Moment hierarchy for the transverse-field Ising antiferromagnet on the Cairo pentagonal lattice with the diagonals of its pentagons, J = (1, 1, 1, 1, 1), h = 2

Spins 1/2 with Pauli matrices X, Y, Z sit on the infinite Cairo pentagonal lattice with the diagonals of its pentagons. Its 2D cell has six sites (A1, A2, B1 to B4), and B3(0,1) is B3 shifted by (0,1) cells. Each cell's 30 bonds form five symmetry classes:
class 1, J₁ = 1: A1–B1, A1–B2, A1–B3(0,1), A1–B4(1,0), A2–B1(−1,0), A2–B2, A2–B3, A2–B4(0,−1) (making a connected net)
class 2, J₂ = 1: B1–B3, B2–B4 (making dimers)
class 3, J₃ = 1: A1–A2, A1–A2(1,0), A1–A2(0,1), A1–A2(1,1) (diagonals, making a connected net)
class 4, J₄ = 1: B1–B2, B1–B2(1,0), B1–B4(1,0), B1–B4(1,−1), B2–B3, B2–B3(0,1), B3–B4(0,−1), B3–B4(1,−1) (diagonals, making a connected net)
class 5, J₅ = 1: A1–B1(0,1), A1–B2(1,0), A1–B3, A1–B4, A2–B1, A2–B2(0,−1), A2–B3(−1,0), A2–B4 (diagonals, making a connected net)
H = Σ J ZᵢZⱼ − h Σ Xᵢ counts each bond once, with h = 2. Bound the ground-state energy per site, e.

Bounds and proved ranges are rounded outwards (lower ends down, upper ends up). Gaps and percentages come from the printed numbers.

Let z₁, z₂, z₃, z₄, z₅ be the means of ⟨ZZ⟩ over each class and x(A), x(B) those of ⟨X⟩ over each letter's sites. Then e = (4/3)z₁ + (1/3)z₂ + (2/3)z₃ + (4/3)z₄ + (4/3)z₅ − (2/3)x(A) − (4/3)x(B). A site's X term anticommutes with its half of its bonds, of norm 6 at an A site and 4.5 at a B site. Their squares add, so e ≥ −(1/3)√(2² + 6²) − (2/3)√(2² + 4.5²) ≥ −5.3912.

Any state bounds e from above. These repeat a unit along the given cell vectors, perhaps with commuting or disjoint gates on top, so that interval arithmetic can evaluate them on the infinite lattice.
optimized unit | repeated by | e ≤
six unentangled spins | (1,0) (0,1) | −2.2777
six spins with 30 commuting gates exp(−iθSᶻSᶻ), one a bond, in local axes | (1,0) (0,1) | −2.3506
one 16-site and one 8-site cluster | (2,0) (0,2) | −2.3170
one 16-site and one 8-site cluster joined by five 4-site gates | (2,−2) (1,1) | −2.3449

The matrix ⟨P†Q⟩ over any list of operators is positive semidefinite in every state. A ground state averaged over symmetries keeps its energy, so entries can be equated under translations and 8 point operations, and many vanish or coincide by spin symmetries and time reversal. Optimizing over the remaining entries, or moments, is a semidefinite program, whose dual certificate is verified in interval arithmetic. Lists are centred on A1 and B1, with 1 included, and reach is the sum of an operator's sites' distances from the centre, in bonds. For example, with A1, B1, A2, B3 as sites 0 to 3, the matrix's real part includes
P \ Q | Z₀ | Z₁ | Z₂ | Z₃ | iY₀
Z₀ | 1 | z₁ | z₃ | z₅ | x(A)
Z₁ | z₁ | 1 | z₅ | z₂ | 0
Z₂ | z₃ | z₅ | 1 | z₁ | 0
Z₃ | z₅ | z₂ | z₁ | 1 | 0
iY₀ | x(A) | 0 | 0 | 0 | 1

rung | operators added (how many at each centre) | moments | e ≥ | relative gap to −2.3506 | seconds
1 | X, Y, Z to reach 1 (39+30); H's own bond strings to reach 1 (12+9) | 104 | −2.5638 | 9.1% | <0.1
2 | H's own bond strings to reach 2 (40+28) | 257 | −2.5638 | 9.1% | 0.1
3 | other Pauli strings on bonds to reach 1 (96+72) | 620 | −2.5128 | 6.9% | 0.4
4 | X, Y, Z to reach 4 (363+342) | 4315 | −2.4381 | 3.7% | 25

Starting from rung 3's −2.5128, each group of operators is either dropped or extended by one shell, and the extensions' gains were used to choose rung 4:
operators | e ≥ if dropped | next reach (how many) | moments | e ≥ if extended
X, Y, Z | −2.5597 | 2 (111+93) | 1444 | −2.4584
H's own bond strings | −2.5250 | 3 (92+74) | 1475 | −2.5063
other Pauli strings on bonds | −2.5638 | 2 (320+224) | 2850 | −2.5002
Dropping other Pauli strings on bonds costs most, 0.051 or 31% of that rung's gap. Of the extensions that were run, that of X, Y, Z gains most, 0.0544 or 34% of that rung's gap.

Rung 4 raises the −5.3912 found by hand to −2.4381, with a separate certificate that isn't printed. So −2.4381 ≤ e ≤ −2.3506, which is 0.0729 to 0.1604 below the unentangled state's −2.2777. Minimizing and maximizing a mean under rung 3 and e ≤ −2.3506 bounds it too.
symmetry-averaged mean | rung 4, uncertified | best trial state | proved range
z₁ | −0.015 | −0.020 | −0.231 to 0.123
z₂ | 0.072 | 0.052 | −0.476 to 0.717
z₃ | −0.451 | −0.607 | not run
z₄ | −0.343 | −0.232 | not run
z₅ | −0.166 | −0.035 | not run
x(A) | 0.661 | 0.609 | not run
x(B) | 0.767 | 0.882 | 0.458 to 0.984
ZZ on A1–B1(−1,0) (2 steps) | 0.114 | not run | −0.177 to 0.528
ZZ on A1–A1(1,0) (2 steps) | 0.389 | not run | −0.342 to 0.943
ZZ on A1–B1(0,−1) (3 steps) | −0.183 | not run | not run
ZZ on A1–A2(−1,0) (3 steps) | −0.272 | not run | not run
ZZ on A1–B1(−2,0) (4 steps) | 0.222 | not run | not run

At other values of h, rung 3 and a state with commuting gates, its repeating unit and angles chosen afresh for each row, give these bounds, beside some of the rung's uncertified means:
h | e ≥ | e ≤ | relative gap | x(A) | x(B) | ZZ on A1–B1(−1,0)
0.5 | −1.7067 | −1.7051 | 0.094% | 0.14 | 0.18 | 0.0001
1 | −1.8504 | −1.8234 | 1.5% | 0.44 | 0.48 | 0.10
1.5 | −2.1454 | −2.0313 | 5.6% | 0.65 | 0.69 | 0.17
2.5 | −2.9228 | −2.7796 | 5.2% | 0.82 | 0.86 | 0.15
3 | −3.3595 | −3.2437 | 3.6% | 0.87 | 0.90 | 0.14
4 | −4.2771 | −4.2031 | 1.8% | 0.92 | 0.94 | 0.11